Raising a lower bound a few operators at a time: H₅⁻ on a cubic lattice with spacing 0.85 Å

H₅⁻, on the sites (0,1,0), (1,0,0), (1,1,0), (1,2,0), (1,2,1) of a cubic lattice with spacing 0.85 Å. We keep all 6 electrons, in 5 localized RHF/cc-pVDZ orbitals. Filled in the mean field: 1 = σ(H4–H5), 2 = s(H1), 3 = σ(H2–H3). Empty: 4 = σ*(H4–H5), 5 = σ*(H2–H3).

Let a_p and b_p remove an up and a down electron from orbital p, and E_pq = a_p†a_q + b_p†b_q. Then H = Σ h_pq E_pq + ½ Σ (pq|rs) (E_pq E_rs − δ_qr E_ps) is defined by these rounded integrals, with h_pq = h_qp and (pq|rs) = (qp|rs) = (rs|pq). Any others are set to zero. That can drop small repulsion integrals, apart from their mean field, which we add to h. With that and the rounding, this H is only a model of the active space. Energies are in millihartree.
h11 = −2345, h22 = −2076, h33 = −2053, h44 = −1651, h55 = −1636, h12 = −336, h13 = −129, h14 = −71, h15 = 120, h23 = −369, h24 = 33, h25 = 111, h34 = 43, h35 = 185, h45 = 128
(11|11) = 622, (11|22) = 371, (11|33) = 318, (11|44) = 572, (11|55) = 425, (22|22) = 519, (22|33) = 367, (22|44) = 391, (22|55) = 447, (33|33) = 553, (33|44) = 319, (33|55) = 525, (44|44) = 584, (44|55) = 412, (55|55) = 643
(12|12) = 29, (13|13) = 13, (14|14) = 135, (15|15) = 48, (23|23) = 28, (24|24) = 45, (25|25) = 52, (34|34) = 11, (35|35) = 108, (45|45) = 22
(11|12) = 29, (11|13) = −12, (11|14) = 9, (11|15) = 35, (11|23) = 27, (11|24) = 54, (11|25) = −38, (11|34) = −23, (11|35) = −83, (11|45) = 3, (22|12) = 47, (22|13) = 10, (22|14) = 22, (22|15) = −31, (22|23) = 50, (22|24) = −56, (22|25) = 15, (22|34) = −16, (22|35) = −46, (22|45) = −10, (33|12) = 30, (33|13) = 26, (33|14) = 8, (33|15) = −59, (33|23) = 54, (33|24) = −25, (33|25) = −41, (33|34) = 18, (33|35) = 33, (33|45) = 32, (44|12) = 38, (44|13) = −15, (44|14) = 45, (44|15) = 33, (44|23) = 26, (44|24) = 48, (44|25) = −20, (44|34) = −27, (44|35) = −68, (44|45) = 9, (55|12) = 59, (55|13) = 36, (55|14) = 28, (55|15) = −83, (55|23) = 78, (55|24) = −20, (55|25) = −77, (55|34) = −2, (55|35) = −65, (55|45) = 28
(12|13) = 4, (12|14) = 39, (12|15) = −15, (12|23) = 11, (12|24) = −2, (12|25) = −11, (12|34) = −7, (12|35) = −20, (12|45) = 11, (13|14) = −5, (13|15) = −22, (13|23) = 8, (13|24) = −7, (13|25) = −13, (13|35) = −13, (14|15) = −8, (14|24) = 9, (14|25) = 2, (14|34) = −15, (14|35) = −14, (14|45) = 34, (15|23) = −19, (15|24) = 18, (15|25) = 22, (15|34) = −3, (15|35) = 15, (15|45) = −5, (23|24) = −11, (23|25) = −17, (23|34) = −4, (23|35) = −17, (23|45) = 3, (24|25) = −19, (24|34) = −3, (24|35) = −10, (24|45) = 7, (25|35) = 33, (25|45) = −11, (34|35) = 22, (34|45) = −3, (35|45) = 5

E₀ is the lowest energy of this finite-basis H for 6 electrons with total spin 0. ⟨H⟩ is linear in the moments γ_pq = ⟨E_pq⟩ and Γ(pq|rs) = ⟨E_pq E_rs⟩ − δ_qr γ_ps, the spin-free one- and two-electron reduced density matrices (RDMs). As H is real, we can take the state to be real, with γ_pq = γ_qp and Γ(pq|rs) = Γ(rs|pq) = Γ(qp|sr). Minimizing ⟨H⟩ over all values of the moments that meet a chosen set of necessary conditions is a semidefinite program, and gives a lower bound (the variational 2-RDM method, or bootstrap).

Our operators are the excitations E_pq, the triplet excitations M_pq = √6 b_p†a_q, the singlet pairs S_pq = b_q a_p + b_p a_q, the triplet pairs T_pq = √6 a_q a_p, the hole pairs S† and T†, and c_p = √2 a_p and c†. The square roots only clear fractions. Averaging a state over all directions of its spin leaves γ and Γ unchanged, so we always do so, for trial states too. Then γ and Γ determine the averages of our operators' products. Normal ordering gives
⟨E_pq†E_rs⟩ = δ_pr γ_qs + Γ(qp|rs)
⟨M_pq†M_rs⟩ = 3δ_pr γ_qs − Γ(qp|rs) − 2Γ(qs|rp)
⟨S_pq†S_rs⟩ = Γ(pr|qs) + Γ(ps|qr)
⟨T_pq†T_rs⟩ = Γ(pr|qs) − Γ(ps|qr)
For holes, add 2δ_pq w_rs + 2δ_rs w_pq − δ_ps w_rq − δ_rq w_ps to each Γ(pq|rs), where w = δ − γ.

The N-representability conditions that we impose are:
- Sum rules, two for the number of electrons and one for the total spin: Σ γ_pp = 6, Σ_r Γ(pq|rr) = 5γ_pq and Σ_r Γ(pr|rq) = −γ_pq.
- Box bounds: 0 ≤ γ_pp ≤ 2, 0 ≤ Γ(pp|qq) ≤ 4, and any other γ is within ±1 and Γ within ±2.
- ⟨A†A⟩ ≥ 0 for each single operator A above.
- The square O†O has ⟨O†O⟩ ≥ 0 for every real combination O of the operators in a chosen basis, so that their moment matrix ⟨A†B⟩ is positive semidefinite. It has a block for each type of operator, and the constant 1 counts as type E. Complete blocks give the P (S, T), Q (S†, T†) and G (E, M) conditions.

This H is small enough to diagonalize, so we do that first. To make a trial state, we take the main kets of the exact lowest state, and optimize and round their amplitudes. This trial state, which we don't normalize, gives an upper bound. In its kets, pq creates the singlet pair a_p†b_q† + a_q†b_p†, and pp creates a_p†b_p†.
ψ = 500|11 22 33⟩ − 53|22 33 44⟩ − 31|11 22 55⟩ − 22|11 33 44⟩ − 17|11 33 55⟩ + 15|11 33 45⟩ + 12|12 33 45⟩ − 11|22 33 55⟩ + 10|22 33 45⟩ − 9|12 33 44⟩ − 8|13 22 44⟩ + 6|11 23 55⟩ + 5|14 25 33⟩ − 4|11 22 44⟩ − 4|11 22 45⟩ + 4|22 44 55⟩ − 3|11 23 44⟩ + 3|11 24 35⟩ + 3|13 22 55⟩ + 3|14 22 35⟩ + 2|15 22 34⟩ + 2|33 44 55⟩
Its energy is U ≈ −7200.722, and its correlation energy, counted from its first ket, is 31. The orbitals hold 1.97, 1.99, 1.99, 0.03 and 0.02 electrons. By the gap we mean U minus the lower bound, and by a gain or loss a rise or fall of the lower bound. We also solve with complete blocks beforehand, and use that bound and E₀ to judge our progress and decide when to stop.

We start from 47 operators, and add 19 by a quick search that, after each solve, takes the candidate with the highest estimated gain per operator. That gives this basis:
Complete blocks: c, c†
Block E: 1, E11, E14, E15, E22, E25, E33, E35, E41, E44, E53, E55
Block M: all but M23, M42, M43 and M51
Block S: S11, S14, S22, S23, S33, S35, S44, S55
Block S†: all but S12†, S15†, S23† and S45†
Block T: T14, T35
Block T†: T14†, T35†
The bound is then −7235.0.

At each step we look for single operators or small groups that would rule out the current minimizer, and shortlist them, mainly by cheap estimates that use ψ. We try each candidate by solving again, and keep the one that raises the bound most per operator. Those that we show or work through are picked afterwards: the winner, and a sample that favours large gains and violations. Choices are made before rounding, and ties or very near ties are broken arbitrarily. Gains, losses and computed bounds follow from the rounded gaps, so a very small gain or loss shows as zero. Moments, matrix entries, weights and other diagnostics are each rounded from unrounded values, so they can disagree in the last digits, or show as zero when small. Numbers are computed in floating point unless they are called proved. Proved bounds are rounded outwards, and the windows between them come from the printed numbers, as do percentages. By the minimizer we mean the optimal moments, taken near their analytic centre if they aren't unique.

The dual solution is a certificate: it writes ⟨H⟩ as the bound plus nonnegative terms, such as weighted squares. A term's slack is its value in ψ, so the slacks add up to the gap and show where the bound, or ψ, falls short. In a tight certificate, an operator's square can therefore have a large weight only if the operator nearly annihilates ψ. A certificate's split into squares isn't unique, so squares that we quote in different places can come from different splits. If a square averages to −v at the minimizer, forcing it up to zero should raise the bound by about kv²/2, where k is its stiffness. A new operator often gains more than that, since it allows other squares too. One extra solve gives the stiffness of every square: 1/k = gᵀ(∇²Φ)⁻¹g, where g is the gradient of that average with respect to the independent moments, and Φ = −μ Σ log det is the interior-point solver's barrier, summed over the blocks and scalar inequalities, at the central path's point with μ = gap/200.

Step 1. The gap is 34.3. We try 43 candidates, and show 12.
Slack in each block or other part of the certificate, leaving out any that rounds to zero: E 2.7, M 23.9, S 2.1, S† 5.4, T† 0.2.
Terms with most slack, taking at most one from each block: the square of M34 + 0.86 M24 − 0.86 M15 − 0.41 M14 + … with weight 35 has 9; the square of S11† + 0.56 S22† + 0.38 S33† − 0.32 S25† + … with weight 73 has 3.1.
(a) The minimizer has Γ(15|25) = −0.14 (0.00 in ψ; coefficient 44 in ⟨H⟩, counting every term with this moment) and Γ(11|22) = 3.82 (3.92 in ψ). For A = S12†, B = S33† and C = S55†,
⟨A†A⟩ = 2 − γ11 − γ22 + Γ(11|22) + Γ(12|21) = 0.01
⟨A†B⟩ = 2Γ(13|23) = −0.044, ⟨B†B⟩ = 4 − 4γ33 + 2Γ(33|33) = 0.06
⟨A†C⟩ = 2Γ(15|25) = −0.28, ⟨B†C⟩ = 2Γ(35|35) = −0.41, ⟨C†C⟩ = 4 − 4γ55 + 2Γ(55|55) = 3.84
So O = A + 0.8B + 0.2C has ⟨O†O⟩ = −0.11, against 0.10 in ψ.
Adding S12† would give the enlarged matrix the lowest eigenvalue −0.095, whose eigenvector's square has stiffness 910, which suggests a gain of 4.1. It gains 7.9.
(b) The minimizer has Γ(14|15) = 0.17 (0.04 in ψ; coefficient −16 in ⟨H⟩) and Γ(34|35) = −0.14 (−0.02 in ψ; coefficient 44 in ⟨H⟩). For A = S11†, B = S33†, C = S45† and D = S44†,
⟨A†A⟩ = 4 − 4γ11 + 2Γ(11|11) = 0.087
⟨A†B⟩ = 2Γ(13|13) = 0.019, ⟨B†B⟩ = 4 − 4γ33 + 2Γ(33|33) = 0.06
⟨A†C⟩ = 2Γ(14|15) = 0.35, ⟨B†C⟩ = 2Γ(34|35) = −0.28, ⟨C†C⟩ = 2 − γ44 − γ55 + Γ(44|55) + Γ(45|54) = 1.91
⟨A†D⟩ = 2Γ(14|14) = −0.54, ⟨B†D⟩ = 2Γ(34|34) = −0.02, ⟨C†D⟩ = −2γ45 + 2Γ(44|45) = 0.03, ⟨D†D⟩ = 4 − 4γ44 + 2Γ(44|44) = 3.77
So O = A − 0.6B − 0.3C + 0.1D has ⟨O†O⟩ = −0.12, against 0.12 in ψ.
Adding S45† would give eigenvalue −0.14 and stiffness 320, so we expect 3.1. It gains 6.1.
Gains from other candidates: E13 → 3.2; E31 → 2.4; E42 → 4.5; E51 → 2.8; M23 → 4.2; M43 → 5.2; S12 and S13 → 3.4; S15† → 7.4; T15† and T25† → 9.8; T34† → 0.9.
We keep S12†, which puts a singlet pair into σ(H4–H5) and s(H1). Since S12† puts an electron into the nearly full s(H1), it nearly annihilates ψ, and its square averages to only 0.0041 there. The new certificate has S12† in the square of S12† + 0.63 S22† + 0.62 S11† + 0.33 S14† + …, with weight 120, and its cross terms with S12† supply −600 of the coefficient −672 of γ12 in ⟨H⟩.

Step 2. The gap is 26.37. We try 42 candidates, and show 7.
(a) The minimizer has Γ(14|15) = 0.15 (0.04 in ψ; coefficient −16 in ⟨H⟩) and Γ(24|24) = −0.19 (−0.09 in ψ; coefficient 45 in ⟨H⟩). For A = S11†, B = S22†, C = S44† and D = S45†,
⟨A†A⟩ = 4 − 4γ11 + 2Γ(11|11) = 0.074
⟨A†B⟩ = 2Γ(12|12) = 0.057, ⟨B†B⟩ = 4 − 4γ22 + 2Γ(22|22) = 0.05
⟨A†C⟩ = 2Γ(14|14) = −0.52, ⟨B†C⟩ = 2Γ(24|24) = −0.39, ⟨C†C⟩ = 4 − 4γ44 + 2Γ(44|44) = 3.81
⟨A†D⟩ = 2Γ(14|15) = 0.29, ⟨B†D⟩ = 2Γ(24|25) = 0.25, ⟨C†D⟩ = −2γ45 + 2Γ(44|45) = 0.02, ⟨D†D⟩ = 2 − γ44 − γ55 + Γ(44|55) + Γ(45|54) = 1.93
So O = A + 0.8B + 0.2C − 0.2D has ⟨O†O⟩ = −0.10, against 0.048 in ψ.
Adding S45† would give eigenvalue −0.11 and stiffness 330, so we expect 2.0. It gains 4.31.
(b) The minimizer has γ55 = 0.047 (0.016 in ψ) and Γ(13|55) = −0.031 (−0.002 in ψ; coefficient 72 in ⟨H⟩). For A = S35†, B = S15† and C = S25†,
⟨A†A⟩ = 2 − γ33 − γ55 + Γ(33|55) + Γ(35|53) = 0.008
⟨A†B⟩ = −γ13 + Γ(13|55) + Γ(15|53) = −0.026, ⟨B†B⟩ = 2 − γ11 − γ55 + Γ(11|55) + Γ(15|51) = 0.032
⟨A†C⟩ = −γ23 + Γ(23|55) + Γ(25|53) = −0.002, ⟨B†C⟩ = −γ12 + Γ(12|55) + Γ(15|52) = −0.025, ⟨C†C⟩ = 2 − γ22 − γ55 + Γ(22|55) + Γ(25|52) = 0.014
So O = A + 0.9B + 0.8C has ⟨O†O⟩ = −0.043, against 0.010 in ψ.
Adding S15† would give eigenvalue −0.027 and stiffness 5300, so we expect 1.9. It gains 4.96.
Gains from other candidates: E52 → 0.37; M43 → 2.80; S15 → 0.44; T34 → 0.44; T15† → 1.20.
We keep S15†, which puts a singlet pair into σ(H4–H5) and σ*(H2–H3). Since S15† puts an electron into the nearly full σ(H4–H5), it nearly annihilates ψ, and its square averages to only 0.026 there. The new certificate has S15† in the square of S35† + 0.94 S15† − 0.73 S14† + 0.15 S11† + …, with weight 105, and its cross terms with S15† supply 57 of the coefficient 70 of Γ(11|15) in ⟨H⟩.

Step 3. The gap is 21.41. We try 41 candidates, and show 13.
Terms with most slack: the square of M34 + 0.77 M24 − 0.67 M14 + 0.22 M12 + … with weight 50 has 7; the square of S12† + 0.94 S11† − 0.91 S35† − 0.79 S15† + … with weight 43 has 1.5.
(a) The minimizer has γ44 = 0.064 (0.033 in ψ) and γ45 = −0.027 (−0.010 in ψ; coefficient 256 in ⟨H⟩). For A = T14† and B = T15†,
⟨A†A⟩ = 6 − 3γ11 − 3γ44 + Γ(11|44) − Γ(14|41) = 0.000
⟨A†B⟩ = −3γ45 + Γ(11|45) − Γ(14|51) = 0.046, ⟨B†B⟩ = 6 − 3γ11 − 3γ55 + Γ(11|55) − Γ(15|51) = 0.10
So O = A − 0.4B has ⟨O†O⟩ = −0.021, against 0.0066 in ψ.
Adding T15† would give eigenvalue −0.029 and stiffness 1000, so we expect 0.42. It gains 0.97.
(b) The minimizer has Γ(24|35) = 0.329 (0.02 in ψ; coefficient −20 in ⟨H⟩), γ22 = 1.97, γ55 = 0.040, Γ(24|42) = −0.05 and Γ(35|53) = −0.011. For O = E35 − 0.2 E42,
⟨O†O⟩ = [γ55 + Γ(35|53)] + 0.04[γ22 + Γ(24|42)] − 0.4Γ(24|35) = 0.029 + 0.077 − 0.132 = −0.026, against 0.078 in ψ.
Adding E42 would give eigenvalue −0.066 and stiffness 380, so we expect 0.83. It gains 2.58.
(c) The minimizer has Γ(24|25) = 0.11 (0.06 in ψ; coefficient −38 in ⟨H⟩) and Γ(22|22) = 1.964 (1.985 in ψ). For A = S22†, B = S33†, C = S45† and D = S44†,
⟨A†A⟩ = 4 − 4γ22 + 2Γ(22|22) = 0.046
⟨A†B⟩ = 2Γ(23|23) = 0.020, ⟨B†B⟩ = 4 − 4γ33 + 2Γ(33|33) = 0.04
⟨A†C⟩ = 2Γ(24|25) = 0.228, ⟨B†C⟩ = 2Γ(34|35) = −0.18, ⟨C†C⟩ = 2 − γ44 − γ55 + Γ(44|55) + Γ(45|54) = 1.93
⟨A†D⟩ = 2Γ(24|24) = −0.37, ⟨B†D⟩ = 2Γ(34|34) = −0.07, ⟨C†D⟩ = −2γ45 + 2Γ(44|45) = 0.02, ⟨D†D⟩ = 4 − 4γ44 + 2Γ(44|44) = 3.85
So O = A − 0.6B − 0.2C + 0.1D has ⟨O†O⟩ = −0.049, against 0.048 in ψ.
Adding S45† would give eigenvalue −0.081 and stiffness 470, so we expect 1.5. It gains 2.99.
Gains from other candidates: E12 → 0.19; E23 → 0.15; E24 → 2.00; E32 → 0.38; E43 → 1.25; E52 → 0.33; M42 → 2.82; S34 → 0.11; S45 → 0.22; T34† → 0.66.
We keep S45†, which puts a singlet pair into σ*(H4–H5) and σ*(H2–H3).

Step 4. The gap is 18.42. We try 40 candidates.
Slack by part: E 2.2, M 11.3, S 1.2, S† 3.4, T† 0.3.
The off-diagonal moments that lower the minimizer's energy most, relative to ψ, are γ35 = −0.032 (0.000 in ψ; coefficient 370 in ⟨H⟩), Γ(24|35) = 0.38 (0.02 in ψ; coefficient −20 in ⟨H⟩) and Γ(35|35) = −0.18 (−0.12 in ψ; coefficient 108 in ⟨H⟩).
As a check, we then solve for each operator not yet in block E, with these gains: E12 → 0.06; E13 → 1.82; E21 → 0.03; E23 → 0.26; E24 → 3.52; E31 → 1.64; E32 → 0.55; E34 → 0.27; E42 → 3.73; E43 → 1.48; E45 → 0.17; E51 → 0.26; E52 → 0.88; E54 → 0.23.
And for each not yet in block M: M23 → 1.85; M42 → 1.68; M43 → 3.15; M51 → 1.18.
And for each not yet in block S: S12 → 0.21; S13 → 0.62; S15 → 0.30; S24 → 0.06; S25 → 0.01; S34 → 0.06; S45 → 0.41.
And for each not yet in block S†: S23† → 2.73.
And for each not yet in block T: T12 → 0.00; T13 → 0.00; T15 → 0.00; T23 → 0.00; T24 → 0.00; T25 → 0.00; T34 → 0.12; T45 → 0.00.
And for each not yet in block T†: T12† → 0.70; T13† → 0.03; T15† → 0.23; T23† → 0.02; T24† → 0.08; T25† → 0.48; T34† → 1.16; T45† → 0.01.
The best of these is also the best of our candidates. We keep E42, which moves an electron from s(H1) to σ*(H4–H5).

Step 5. The gap is 14.69. We try 40 candidates, and show 8.
(a) The minimizer has γ24 = 0.016 (0.000 in ψ; coefficient 66 in ⟨H⟩) and γ44 = 0.052 (0.033 in ψ). For A = T14† and B = T12†,
⟨A†A⟩ = 6 − 3γ11 − 3γ44 + Γ(11|44) − Γ(14|41) = 0
⟨A†B⟩ = −3γ24 + Γ(11|24) − Γ(12|41) = −0.028, ⟨B†B⟩ = 6 − 3γ11 − 3γ22 + Γ(11|22) − Γ(12|21) = 0.010
So O = A + 0.8B has ⟨O†O⟩ = −0.038, against 0.0093 in ψ.
Adding T12† would give eigenvalue −0.030 and stiffness 840, so we expect 0.38. It gains 0.75.
(b) The minimizer has Γ(22|33) = 3.91 (3.96 in ψ) and Γ(24|35) = 0.13 (0.02 in ψ; coefficient −20 in ⟨H⟩). For A = S23†, B = S22†, C = S45† and D = S55†,
⟨A†A⟩ = 2 − γ22 − γ33 + Γ(22|33) + Γ(23|32) = 0
⟨A†B⟩ = −2γ23 + 2Γ(22|23) = −0.005, ⟨B†B⟩ = 4 − 4γ22 + 2Γ(22|22) = 0.044
⟨A†C⟩ = Γ(24|35) + Γ(25|34) = 0.078, ⟨B†C⟩ = 2Γ(24|25) = 0.18, ⟨C†C⟩ = 2 − γ44 − γ55 + Γ(44|55) + Γ(45|54) = 1.94
⟨A†D⟩ = 2Γ(25|35) = −0.14, ⟨B†D⟩ = 2Γ(25|25) = −0.18, ⟨C†D⟩ = −2γ45 + 2Γ(45|55) = 0.03, ⟨D†D⟩ = 4 − 4γ55 + 2Γ(55|55) = 3.90
So O = A + 0.5B − 0.1C + 0.06D has ⟨O†O⟩ = −0.022, against 0.013 in ψ.
Adding S23† would give eigenvalue −0.027 and stiffness 2200, so we expect 0.80. It gains 2.74.
(c) The minimizer has γ44 = 0.052 (0.033 in ψ). For A = T14† and B = T34†,
⟨A†A⟩ = 6 − 3γ11 − 3γ44 + Γ(11|44) − Γ(14|41) = 0
⟨A†B⟩ = −3γ13 + Γ(13|44) − Γ(14|43) = 0.027, ⟨B†B⟩ = 6 − 3γ33 − 3γ44 + Γ(33|44) − Γ(34|43) = 0.025
So O = A − 0.6B has ⟨O†O⟩ = −0.023, against 0.014 in ψ.
Adding T34† would give eigenvalue −0.017 and stiffness 1100, so we expect 0.16. It gains 0.45.
Gains from other candidates: E54 → 0.57; M51 → 1.18; T34 → 0.13; T12† and T34† → 1.19; T25† → 1.59.
We keep S23†, which puts a singlet pair into s(H1) and σ(H2–H3).

Step 6. The gap is 11.95. We try 38 candidates, and show 11.
Terms with most slack: the square of E35 − 0.9 E44 − 0.82 E11 + 2.55 + … with weight 82 has 1.9; the square of M45 + 0.86 M44 − 0.33 M15 − 0.26 M35 + … with weight 50 has 1.9; the square of S23† + 0.99 S12† − 0.97 S25† + 0.94 S13† + … with weight 49 has 1.4.
(a) The minimizer has γ33 = 1.977 (1.991 in ψ) and Γ(12|33) = 0.038 (0.018 in ψ; coefficient 60 in ⟨H⟩). For A = M33, B = M23, C = M13 and D = M32,
⟨A†A⟩ = 3γ33 − 3Γ(33|33) = 0.0110
⟨A†B⟩ = −3Γ(23|33) = −0.0128, ⟨B†B⟩ = 3γ33 − 2Γ(22|33) − Γ(23|32) = 0.059
⟨A†C⟩ = −3Γ(13|33) = −0.0062, ⟨B†C⟩ = −2Γ(12|33) − Γ(13|32) = −0.0558, ⟨C†C⟩ = 3γ33 − 2Γ(11|33) − Γ(13|31) = 0.082
⟨A†D⟩ = 3γ23 − 3Γ(23|33) = −0.006, ⟨B†D⟩ = −3Γ(23|23) = −0.009, ⟨C†D⟩ = −3Γ(13|23) = −0.014, ⟨D†D⟩ = 3γ22 − 2Γ(22|33) − Γ(23|32) = 0.054
So O = A + 0.8B + 0.6C + 0.4D has ⟨O†O⟩ = −0.012, against 0.017 in ψ.
Adding M23 would give eigenvalue −0.031 and stiffness 1700, so we expect 0.82. It gains 1.52.
(b) The minimizer has Γ(13|25) = −0.018 (0.000 in ψ; coefficient −26 in ⟨H⟩). For A = E25 and B = E31,
⟨A†A⟩ = γ55 + Γ(25|52) = 0.0162
⟨A†B⟩ = Γ(13|25) = −0.0177, ⟨B†B⟩ = γ11 + Γ(13|31) = 0.0147
So O = A + B has ⟨O†O⟩ = −0.0045, against 0.014 in ψ.
Adding E31 would give eigenvalue −0.0089 and stiffness 3200, so we expect 0.13. It gains 0.40.
(c) The minimizer has γ55 = 0.033 (0.016 in ψ) and Γ(13|25) = −0.018 (0.000 in ψ; coefficient −26 in ⟨H⟩). For A = T35† and B = T12†,
⟨A†A⟩ = 6 − 3γ33 − 3γ55 + Γ(33|55) − Γ(35|53) = 0
⟨A†B⟩ = Γ(13|25) − Γ(15|23) = −0.035, ⟨B†B⟩ = 6 − 3γ11 − 3γ22 + Γ(11|22) − Γ(12|21) = 0.01
So O = A + 0.9B has ⟨O†O⟩ = −0.055, against 0.0031 in ψ.
Adding T12† would give eigenvalue −0.039 and stiffness 620, so we expect 0.47. It gains 0.71.
Gains from other candidates: E23 → 0.36; E24 → 1.19; E43 → 0.81; E52 → 0.27; M42 → 0.94; S45 → 0.61; T34 → 0.00; T24† → 0.50.
We keep M23, which moves an electron from σ(H2–H3) to s(H1) and flips its spin.

Step 7. The gap is 10.43. We try 36 candidates, and show 7.
(a) The minimizer has Γ(34|35) = −0.074 (−0.02 in ψ; coefficient 44 in ⟨H⟩), Γ(45|55) = −0.0055 (−0.0021 in ψ; coefficient 56 in ⟨H⟩), Γ(35|35) = −0.152 (−0.123 in ψ; coefficient 108 in ⟨H⟩), Γ(33|33) = 1.98, Γ(44|55) = 0.0345, Γ(45|54) = −0.0069 and Γ(55|55) = 0.0191. For O = S55 + 0.9 S45 + 0.1 S33,
⟨O†O⟩ = 2Γ(55|55) + 0.81[Γ(44|55) + Γ(45|54)] + 0.02Γ(33|33) + 3.6Γ(45|55) + 0.4Γ(35|35) + 0.36Γ(34|35) = 0.0382 + 0.0224 + 0.0396 − 0.0198 − 0.0608 − 0.0266 = −0.0070, against 0.0074 in ψ.
Adding S45 would give eigenvalue −0.0080 and stiffness 11000, so we expect 0.35. It gains 0.51.
(b) The minimizer has Γ(24|35) = 0.11 (0.02 in ψ; coefficient −20 in ⟨H⟩) and Γ(24|53) = 0.014 (−0.003 in ψ; coefficient −20 in ⟨H⟩). For A = E24, B = E35, C = E42 and D = E53,
⟨A†A⟩ = γ44 + Γ(24|42) = 0.017
⟨A†B⟩ = Γ(24|53) = 0.014, ⟨B†B⟩ = γ55 + Γ(35|53) = 0.022
⟨A†C⟩ = Γ(24|24) = −0.14, ⟨B†C⟩ = Γ(24|35) = 0.11, ⟨C†C⟩ = γ22 + Γ(24|42) = 1.95
⟨A†D⟩ = Γ(24|35) = 0.11, ⟨B†D⟩ = Γ(35|35) = −0.15, ⟨C†D⟩ = Γ(24|53) = 0.01, ⟨D†D⟩ = γ33 + Γ(35|53) = 1.97
So O = A − B + 0.1C − 0.1D has ⟨O†O⟩ = −0.052, against 0.011 in ψ.
Adding E24 would give eigenvalue −0.033 and stiffness 2000, so we expect 1.1. It gains 2.01.
Gains from other candidates: E21 → 0.05; M42 → 0.87; S13 → 0.06; T12† → 0.39; T23† → 0.00.
We keep E24, which moves an electron from σ*(H4–H5) to s(H1). The new certificate has E24 in the square of E24 − 0.87 E35 + 0.69 E11 − 1.9 + …, with weight 51, and its cross terms with E24 supply 71 of the coefficient 108 of Γ(11|24) in ⟨H⟩.

Step 8. The gap is 8.42. We try 35 candidates, and show 7.
Terms with most slack: the square of M44 + 0.98 M45 + 0.82 M11 + 0.49 M22 + … with weight 52 has 1.7; the square of E44 + 0.93 E11 − 0.88 E35 − 2.66 + … with weight 67 has 1.3; the square of S33† + 0.79 S12† + 0.51 S23† + 0.45 S14† + … with weight 108 has 1.0.
Off the diagonal, the energy is lowered most by γ35 = −0.010 (0.000 in ψ; coefficient 370 in ⟨H⟩), Γ(15|33) = 0.022 (0.000 in ψ; coefficient −118 in ⟨H⟩) and Γ(34|35) = −0.07 (−0.02 in ψ; coefficient 44 in ⟨H⟩).
add | lowest eigenvector of the enlarged matrix | eigenvalue −v | eigenvector's square in ψ | k | kv²/2 | gain
E51 | 0.5 E24 + 0.5 E25 − 0.4 E14 + 0.06 E51 + … | −0.0059 | 0.0043 | 21000 | 0.37 | 0.43
M43 | 0.6 M35 + 0.5 M34 − 0.4 M14 − 0.04 M43 + … | −0.010 | 0.010 | 8200 | 0.41 | 0.49
S12, S15, S45 | 0.8 S55 + 0.5 S45 − 0.2 S15 + 0.1 S14 + … | −0.011 | 0.0046 | 9600 | 0.58 | 0.77
S34 | 0.7 S55 + 0.5 S44 − 0.4 S35 − 0.2 S34 + … | −0.00076 | 0.0032 | 18000 | 0.01 | 0.01
S45 | 0.7 S55 + 0.5 S45 + 0.3 S44 + 0.3 S14 + … | −0.0068 | 0.0030 | 12000 | 0.28 | 0.35
T23† | 0.8 T14† + 0.6 T23† + 0.1 T35† | −0.013 | 0.0054 | 240 | 0.02 | 0.03
T24† | 0.7 T35† + 0.6 T24† + 0.4 T14† | −0.014 | 0.0042 | 2000 | 0.20 | 0.28
We keep M43, which moves an electron from σ(H2–H3) to σ*(H4–H5) and flips its spin.

Step 9. The gap is 7.93. We try 33 candidates, and show 14.
Slack by part: E 1.9, M 3.6, S 0.1, S† 2.3.
(a) The minimizer has Γ(13|54) = 0.016 (0.003 in ψ; coefficient 0 in ⟨H⟩) and Γ(45|54) = −0.009 (0.004 in ψ; coefficient 22 in ⟨H⟩). For A = E13, B = E45, C = E23 and D = E54,
⟨A†A⟩ = γ33 + Γ(13|31) = 0.0248
⟨A†B⟩ = Γ(13|54) = 0.0158, ⟨B†B⟩ = γ55 + Γ(45|54) = 0.0165
⟨A†C⟩ = Γ(13|32) = −0.0132, ⟨B†C⟩ = Γ(23|54) = 0.0014, ⟨C†C⟩ = γ33 + Γ(23|32) = 0.016
⟨A†D⟩ = Γ(13|45) = 0.000, ⟨B†D⟩ = Γ(45|45) = 0.010, ⟨C†D⟩ = Γ(23|45) = −0.008, ⟨D†D⟩ = γ44 + Γ(45|54) = 0.035
So O = A − B + 0.9C + 0.4D has ⟨O†O⟩ = −0.012, against 0.033 in ψ.
Adding E13, E23, E45 and E54 would give eigenvalue −0.018 and stiffness 4400, so we expect 0.71. They gain 1.68.
(b) The minimizer has γ44 = 0.044 (0.033 in ψ) and γ45 = −0.016 (−0.010 in ψ; coefficient 256 in ⟨H⟩). For A = T14†, B = T23† and C = T15†,
⟨A†A⟩ = 6 − 3γ11 − 3γ44 + Γ(11|44) − Γ(14|41) = 0.001
⟨A†B⟩ = Γ(12|43) − Γ(13|42) = −0.018, ⟨B†B⟩ = 6 − 3γ22 − 3γ33 + Γ(22|33) − Γ(23|32) = 0.012
⟨A†C⟩ = −3γ45 + Γ(11|45) − Γ(14|51) = 0.020, ⟨B†C⟩ = Γ(12|53) − Γ(13|52) = 0.024, ⟨C†C⟩ = 6 − 3γ11 − 3γ55 + Γ(11|55) − Γ(15|51) = 0.06
So O = A + 0.8B − 0.5C has ⟨O†O⟩ = −0.044, against 0.010 in ψ.
Adding T15† and T23† would give eigenvalue −0.024 and stiffness 170, so we expect 0.05. They gain 0.18, and separately they gain 0.13 and 0.03.
Gains from other candidates: E12 → 0.11; E23 → 0.11; E45 → 0.08; E51 → 0.41; E52 → 0.41; E54 → 0.42; M42 → 0.31; S12 → 0.01; S15 → 0.09; S45 → 0.20; T23† → 0.03; T25† → 0.24.
We keep E13, E23, E45 and E54.

Step 10. The gap is 6.25. We try 28 candidates, and show 9.
Terms with most slack: the square of E44 + 0.95 E11 − 0.88 E35 − 2.73 + … with weight 93 has 1.0; the square of M21 − 0.91 M44 − 0.83 M45 + 0.71 M12 + … with weight 25 has 1.0.
Off the diagonal, the energy is lowered most by γ35 = −0.013 (0.000 in ψ; coefficient 370 in ⟨H⟩), Γ(15|33) = 0.028 (0.000 in ψ; coefficient −118 in ⟨H⟩), Γ(15|22) = 0.031 (0.000 in ψ; coefficient −62 in ⟨H⟩) and Γ(34|35) = −0.06 (−0.02 in ψ; coefficient 44 in ⟨H⟩).
add | eigenvector | −v | in ψ | k | kv²/2 | gain
E21 | 0.8 E35 − 0.4 E21 − 0.3 E14 − 0.2 E24 + … | −0.0017 | 0.0044 | 13000 | 0.02 | 0.06
E32 | 0.7 E15 − 0.5 E32 − 0.4 E14 + 0.2 E13 + … | −0.0089 | 0.0049 | 2400 | 0.10 | 0.20
E52 | 0.6 E35 + 0.5 E25 − 0.5 E14 + 0.06 E52 + … | −0.0051 | 0.0039 | 23000 | 0.30 | 0.52
E51 | 0.6 E24 + 0.5 E15 − 0.4 E14 + 0.07 E51 + … | −0.0073 | 0.0034 | 16000 | 0.43 | 0.52
M42 | 0.6 M24 − 0.5 M14 − 0.4 M25 − 0.06 M42 + … | −0.012 | 0.0079 | 2800 | 0.20 | 0.33
M51 | 0.5 M15 + 0.4 M25 + 0.4 M55 − 0.04 M51 + … | −0.0057 | 0.0074 | 9100 | 0.15 | 0.30
S12, S45 | 0.7 S45 + 0.6 S55 − 0.3 S44 + 0.2 S14 + … | −0.0085 | 0.0036 | 6800 | 0.25 | 0.42
S24 | 0.8 S55 + 0.6 S44 + 0.1 S24 + 0.09 S11 + … | −0.00037 | 0.0029 | 28000 | <0.01 | 0.00
T12† | 0.8 T35† + 0.7 T12† − 0.07 T14† | −0.017 | 0.0019 | 700 | 0.10 | 0.15
We keep E52, which moves an electron from s(H1) to σ*(H2–H3).

Step 11. The gap is 5.73. We try 25 candidates, and show 8.
add | eigenvector | −v | in ψ | k | kv²/2 | gain
E43 | 0.8 E35 − 0.4 E14 − 0.3 E24 + 0.04 E43 + … | −0.0024 | 0.0029 | 120000 | 0.35 | 0.37
E51 | 0.6 E24 + 0.4 E15 + 0.4 E25 + 0.06 E51 + … | −0.0062 | 0.0030 | 18000 | 0.35 | 0.52
M42 | 0.5 M24 − 0.5 M14 − 0.4 M25 − 0.05 M42 + … | −0.011 | 0.0081 | 2900 | 0.18 | 0.28
M51 | 0.5 M25 + 0.4 M15 + 0.4 M55 − 0.04 M51 + … | −0.0064 | 0.0070 | 8700 | 0.18 | 0.31
S15 | 0.7 S55 + 0.4 S44 − 0.4 S15 − 0.2 S35 + … | −0.0022 | 0.0040 | 11000 | 0.03 | 0.06
T12† | 0.8 T35† + 0.6 T12† − 0.09 T14† | −0.017 | 0.0019 | 700 | 0.10 | 0.15
T23† | 0.7 T14† − 0.7 T23† − 0.2 T35† | −0.0085 | 0.0046 | 1100 | 0.04 | 0.06
T25† | 0.9 T14† − 0.4 T35† + 0.3 T25† | −0.0026 | 0.0035 | 4700 | 0.02 | 0.03
We keep E51, which moves an electron from σ(H4–H5) to σ*(H2–H3).

Step 12. The gap is 5.21. We try 23 candidates, and show 6.
add | eigenvector | −v | in ψ | k | kv²/2 | gain
E31 | 0.7 E25 + 0.6 E31 − 0.3 E24 − 0.2 E23 + … | −0.0089 | 0.0036 | 2200 | 0.09 | 0.18
E34 | 0.6 E34 − 0.5 E14 + 0.5 E35 + 0.3 E25 + … | −0.0055 | 0.0028 | 11000 | 0.17 | 0.33
E43 | 0.8 E35 − 0.5 E14 − 0.3 E24 + 0.04 E43 + … | −0.0025 | 0.0027 | 120000 | 0.38 | 0.37
M42 | 0.5 M25 − 0.4 M24 + 0.4 M14 + 0.05 M42 + … | −0.0088 | 0.0074 | 2800 | 0.11 | 0.17
S12, S45 | 0.7 S45 + 0.7 S55 + 0.3 S14 − 0.2 S44 + … | −0.0080 | 0.0036 | 8000 | 0.26 | 0.35
T15† | 0.8 T14† − 0.6 T35† − 0.3 T15† | −0.0063 | 0.0017 | 5200 | 0.10 | 0.09
We keep E43, which moves an electron from σ(H2–H3) to σ*(H4–H5).

Step 13. The gap is 4.84. We try 23 candidates, and show 8.
Slack by part: E 1.31, M 2.16, S 0.11, S† 1.20, T† 0.06.
add | eigenvector | −v | in ψ | k | kv²/2 | gain
E32 | 0.7 E15 − 0.5 E32 − 0.4 E14 + 0.2 E23 + … | −0.0074 | 0.0035 | 2500 | 0.07 | 0.15
E34 | 0.6 E34 − 0.5 E14 + 0.4 E35 + 0.3 E25 + … | −0.0043 | 0.0015 | 13000 | 0.12 | 0.27
M42 | 0.5 M25 − 0.5 M24 + 0.4 M14 + 0.05 M42 + … | −0.0089 | 0.0066 | 3500 | 0.14 | 0.21
S12, S45 | 0.7 S45 + 0.7 S55 + 0.3 S14 − 0.2 S44 + … | −0.0072 | 0.0033 | 7800 | 0.20 | 0.30
S45 | 0.7 S55 + 0.5 S45 + 0.3 S14 + 0.3 S44 + … | −0.0030 | 0.0020 | 15000 | 0.07 | 0.11
T12† | 0.8 T35† + 0.6 T12† − 0.1 T14† | −0.015 | 0.0020 | 700 | 0.08 | 0.13
T13† | 0.8 T35† − 0.6 T14† − 0.2 T13† | −0.00035 | 0.0050 | 6100 | <0.01 | 0.01
T15† | 0.7 T14† − 0.6 T35† − 0.3 T15† | −0.0058 | 0.0014 | 5200 | 0.09 | 0.08
We keep E34, which moves an electron from σ*(H4–H5) to σ(H2–H3).

Step 14. The gap is 4.57. We try 22 candidates, and show 9.
Off the diagonal, the energy is lowered most by γ35 = −0.011 (0.000 in ψ; coefficient 370 in ⟨H⟩), Γ(14|14) = −0.220 (−0.208 in ψ; coefficient 135 in ⟨H⟩) and Γ(34|35) = −0.047 (−0.016 in ψ; coefficient 44 in ⟨H⟩).
add | eigenvector | −v | in ψ | k | kv²/2 | gain
E31 | 0.6 E25 + 0.6 E31 − 0.4 E24 − 0.2 E23 + … | −0.010 | 0.0038 | 2300 | 0.12 | 0.13
M42 | 0.6 M24 − 0.4 M25 − 0.4 M14 − 0.06 M42 + … | −0.012 | 0.0069 | 2400 | 0.17 | 0.19
M51 | 0.5 M25 + 0.4 M15 − 0.3 M44 − 0.03 M51 + … | −0.0040 | 0.0057 | 10000 | 0.08 | 0.16
S12, S25, S45 | 0.6 S55 + 0.6 S45 − 0.3 S44 + 0.2 S14 + … | −0.0073 | 0.0035 | 6600 | 0.18 | 0.25
S12, S45 | 0.7 S55 + 0.6 S45 − 0.2 S44 + 0.2 S14 + … | −0.0066 | 0.0031 | 6800 | 0.15 | 0.20
T12† | 0.8 T35† + 0.6 T12† − 0.05 T14† | −0.015 | 0.0019 | 710 | 0.08 | 0.07
T23† | 0.7 T14† − 0.7 T23† − 0.04 T35† | −0.0095 | 0.0046 | 1100 | 0.05 | 0.05
T25† | 0.9 T14† + 0.5 T25† + … | −0.0049 | 0.0025 | 6500 | 0.08 | 0.11
T34† | 0.9 T35† − 0.4 T14† + 0.3 T34† | −0.0010 | 0.0032 | 6400 | <0.01 | 0.00
We keep M42, which moves an electron from s(H1) to σ*(H4–H5) and flips its spin.

Step 15. The gap is 4.38. We try 21 candidates, and show 8.
Terms with most slack: the square of E44 + 0.9 E11 + 0.41 E22 − 2.62 + … with weight 177 has 0.8; the square of M21 + 0.8 M14 + 0.73 M11 − 0.69 M44 + … with weight 31 has 0.8; the square of S12† + 0.74 S11† + 0.51 S14† + 0.47 S33† + … with weight 130 has 0.5.
add | eigenvector | −v | in ψ | k | kv²/2 | gain
E21 | 0.5 E21 − 0.5 E35 + 0.4 E54 + 0.3 E55 + … | −0.0034 | 0.0037 | 11000 | 0.06 | 0.18
M51 | 0.5 M24 + 0.4 M25 − 0.4 M14 − 0.03 M51 + … | −0.0052 | 0.0039 | 11000 | 0.15 | 0.22
S12, S45 | 0.7 S55 + 0.7 S45 − 0.2 S44 + 0.2 S14 + … | −0.0068 | 0.0031 | 7000 | 0.16 | 0.24
S45 | 0.7 S55 + 0.5 S45 + 0.3 S14 + 0.3 S44 + … | −0.0024 | 0.0017 | 17000 | 0.05 | 0.07
T12† | 0.8 T35† + 0.6 T12† − 0.06 T14† | −0.0067 | 0.0020 | 1000 | 0.02 | 0.04
T15† | 0.8 T14† − 0.6 T35† − 0.3 T15† | −0.0041 | 0.0016 | 5600 | 0.05 | 0.06
T23† | 0.7 T23† − 0.7 T14† + 0.03 T35† | −0.0081 | 0.0044 | 1200 | 0.04 | 0.05
T25† | 0.9 T14† + 0.4 T25† + 0.03 T35† | −0.0041 | 0.0025 | 7000 | 0.06 | 0.08
We keep M51, which moves an electron from σ(H4–H5) to σ*(H2–H3) and flips its spin.

In tables, O combines the new operators, and perhaps some already in the basis, so that its square has a negative average at the minimizer.

Steps 16 to 20, showing only what we keep:
step | gap | add | O | ⟨O†O⟩ | in ψ | gain
16 | 4.16 | E21 | (no short one found with round coefficients and a sizeable violation) | – | – | 0.16
17 | 4.00 | T25† | T14† + 0.5 T25† | −0.0051 | 0.0031 | 0.11
18 | 3.89 | T15† | T35† − 0.8 T14† + 0.3 T15† | −0.0055 | 0.0015 | 0.29
19 | 3.60 | T24† | T24† − 0.7 T25† | −0.0094 | 0.0031 | 0.22
20 | 3.38 | E31 | E25 + 0.5 E31 − 0.2 E23 − 0.2 E35 + 0.04 E52 − 0.03 E42 | −0.0013 | 0.0031 | 0.13

With 23 operators added, the bound is −7203.97 and the gap is 3.25. We stop here, because little is left to gain in this way.

To judge what completing one block would gain, we can add up kv²/2 over the negative eigenvectors that it would have at the last minimizer:
block | lowest eigenvalue | Σ kv²/2 | gain
E | −0.0027 | 0.09 | 0.19
S | −0.0052 | 0.11 | 0.23
T | 0.0093 | 0 | 0.00
T† | −0.0060 | 0.06 | 0.12
Completing every block, which gives all of P, Q and G, would leave a gap of 2.742. Adding the T1 and T2 conditions as well, ⟨O†O + OO†⟩ ≥ 0 for every cubic O, would leave 0.379.

The sum-of-squares certificate for the conditions that we chose, rounded to rational numbers and verified in exact arithmetic, proves E₀ ≥ −7203.98. These are some of its main squares:
weight | operator | slack
349 | E35 + 0.33 E25 + 0.19 E15 + 0.41 + … | 0.31
135 | S11† + 0.67 S12† + 0.24 S22† + 0.21 S24† + … | 0.18
115 | E44 + 0.88 E11 + 0.62 E15 − 2.72 + … | 0.55
80 | E14 − 0.24 E24 + 0.24 E21 − 0.3 + … | 0.13
54 | M14 + 0.24 M55 + 0.24 M15 + 0.23 M25 + … | 0.17
47 | M35 + 0.47 M25 + 0.31 M34 − 0.27 M24 + … | 0.12
The sum E11 + E44 counts the electrons in σ(H4–H5) and σ*(H4–H5) together, and that number fluctuates much less than its parts: its variance is 0.014 in ψ, against 0.060 for E44 alone.

With the trial state, we have proved −7203.98 ≤ E₀ ≤ −7200.72, a window of 3.26, or 11% of ψ's correlation energy. Our earlier diagonalization gave E₀ ≈ −7201.10, so the lower bound is off by 2.88 and the upper by 0.38.